Effective mass along ∇z from the ground state's density, in a rhombohedral lattice with space group R3

In the infinite continuum, H = −∇² + (∇²√ρ)/√ρ has ground state √ρ, where

ρ = 1 − 0.35 C₁ + 0.2 C₂ + 0.2 C₃
C₁ = cos 3z
C₂ = sin(x + z) − sin(y − z) − sin(x − y − z)
C₃ = sin(2x − y) − sin(x − 2y) − sin(x + y)

The coordinates are the phases of the reciprocal basis vectors, in which ∇² = ∂x² + ∂x∂y + ∂y² + 0.1∂z². For small k along ∇z the lowest band is φ|k|². Bound φ = m/m*, which is also a mean-field condensate's superfluid fraction at this density.

Bounds and percentage ranges are rounded outwards (lower limits down, upper ones up). Percentages come from the printed numbers.

For periodic u, the state √ρ exp(iκ(z + u)) has energy κ²J, where J = ⟨ρ|∇(z + u)|²⟩ is a mean over the cell. The best u is exact to order κ², so φ = min J/0.1. Subdividing the cell proves 0.06 ≤ ρ ≤ 1.94, so φ ≥ 0.06. By Cauchy–Schwarz, any conserved current also gives a lower bound. A uniform one gives φ ≥ 1/⟨1/ρ⟩ ≥ 0.72, and straight streamlines (Leggett) the mean of each line's harmonic mean, φ ≥ 0.82. At fixed z, ρ averages to 1 − 0.35 cos 3z, so the best u(z) gives the harmonic mean of that, φ ≤ 0.937.

Any u has a residual r = ∇·ρ∇(z + u), and correcting it would lower J by exactly ⟨r (−∇·ρ∇)⁻¹ r⟩. Replacing ρ there by its extremes puts the minimum between J − R/0.06 and J − R/1.94, where R = ⟨r (−∇²)⁻¹ r⟩. These eleven waves are needed, with −∇²f = tf:

wave | t | mean square
f₁ = sin 3z | 0.9 | 1/2
f₂ = cos(x + z) + cos(y − z) + cos(x − y − z) | 1.1 | 3/2
f₃ = cos(x − 2z) + cos(y + 2z) + cos(x − y + 2z) | 1.4 | 3/2
f₄ = sin(x − 2z) − sin(y + 2z) − sin(x − y + 2z) | 1.4 | 3/2
f₅ = cos(x + 4z) + cos(y − 4z) + cos(x − y − 4z) | 2.6 | 3/2
f₆ = sin 6z | 3.6 | 1/2
f₇ = cos(2x − y + 3z) + cos(x − 2y − 3z) + cos(x + y − 3z) | 3.9 | 3/2
f₈ = cos(2x − y − 3z) + cos(x − 2y + 3z) + cos(x + y + 3z) | 3.9 | 3/2
f₉ = sin(2x + 2z) − sin(2y − 2z) − sin(2x − 2y − 2z) | 4.4 | 3/2
f₁₀ = sin(3x − y + z) − sin(2x − 3y − z) − sin(x + 2y − z) | 7.1 | 3/2
f₁₁ = sin(3x − 2y − z) − sin(2x + y + z) − sin(x − 3y + z) | 7.1 | 3/2

∇z·∇C₁ = −0.3 f₁, ∇z·∇C₂ = 0.1 f₂ and ∇z·∇C₃ = 0. So u = 0 has r = 0.105 f₁ + 0.02 f₂ and R = 0.105²×(1/2)/0.9 + 0.02²×(3/2)/1.1 ≈ 0.006670, giving −0.112 ≤ φ ≤ 0.966, which gains nothing from below. Next vary u in f₁ and f₂.

−∇·(C₁∇f₁) = (9/10) f₆
−∇·(C₂∇f₁) = (3/10) f₃ − (3/5) f₅
−∇·(C₃∇f₁) = −(9/20) f₇ + (9/20) f₈
−∇·(C₁∇f₂) = (2/5) f₃ + (7/10) f₅
−∇·(C₂∇f₂) = −(7/10) f₄ + (11/10) f₉
−∇·(C₃∇f₂) = (13/10) f₁₀ + (13/10) f₁₁

With coefficients c₁ and c₂, J = 0.1 − 0.105 c₁ − 0.06 c₂ + 0.45 c₁² + 1.65 c₂². Near its minimum, u = 0.12 f₁ + 0.02 f₂ has J ≈ 0.0933 and
r = −0.003 f₁ − 0.002 f₂ − 0.0044 f₃ + 0.0028 f₄ + 0.0193 f₅ + 0.0378 f₆ + 0.0108 f₇ − 0.0108 f₈ − 0.0044 f₉ − 0.0052 f₁₀ − 0.0052 f₁₁.
Then R ≈ 0.000561 (its largest parts being 38% from f₅, 35% from f₆ and 8.0% from f₇), so 0.839 ≤ φ ≤ 0.931. The best u has the symmetry of ∇z·∇ρ, and all such waves up to a cutoff give:

symmetrized waves in u | J/0.1 ≤ | φ ≥ | φ ≤ | width/(1 − φ) | time
4 with t ≤ 1.1 | 0.934 | 0.847 | 0.931 | 114% | 1 ms
10 with t ≤ 3 | 0.931 | 0.875 | 0.930 | 75% | 0.8 ms
24 with t ≤ 5.6 | 0.928 | 0.913 | 0.928 | 20% | 2 ms
56 with t ≤ 9.5 | 0.9267 | 0.9231 | 0.9266 | 4.7% | 2 ms
126 with t ≤ 17.1 | 0.92635 | 0.92555 | 0.92633 | 1.1% | 3 ms
282 with t ≤ 29.6 | 0.92628 | 0.92612 | 0.92627 | 0.20% | 8 ms
446 with t ≤ 40.1 | 0.926259 | 0.926208 | 0.926258 | 0.068% | 31 ms

So 1.079612 ≤ m*/m ≤ 1.079672. Second order in ρ − 1 gives 1 − 0.006670/0.1, which is provably too high, by 9.5% to 9.7% of 1 − φ. Along ∇x, φ lies in [0.9273, 0.9337], so that direction is lighter.

Changing the modulation gives:

ρ | second order | certified φ
1 − 0.175 C₁ + 0.1 C₂ + 0.1 C₃ | 0.9833 | [0.9829, 0.9830]
1 + 0.2 C₂ + 0.2 C₃ | 0.9945 | [0.9943, 0.9944]
1 − 0.35 C₁ + 0.2 C₃ | 0.9388 | [0.9354, 0.9355]
1 − 0.35 C₁ + 0.2 C₂ | 0.9333 | [0.9279, 0.9280]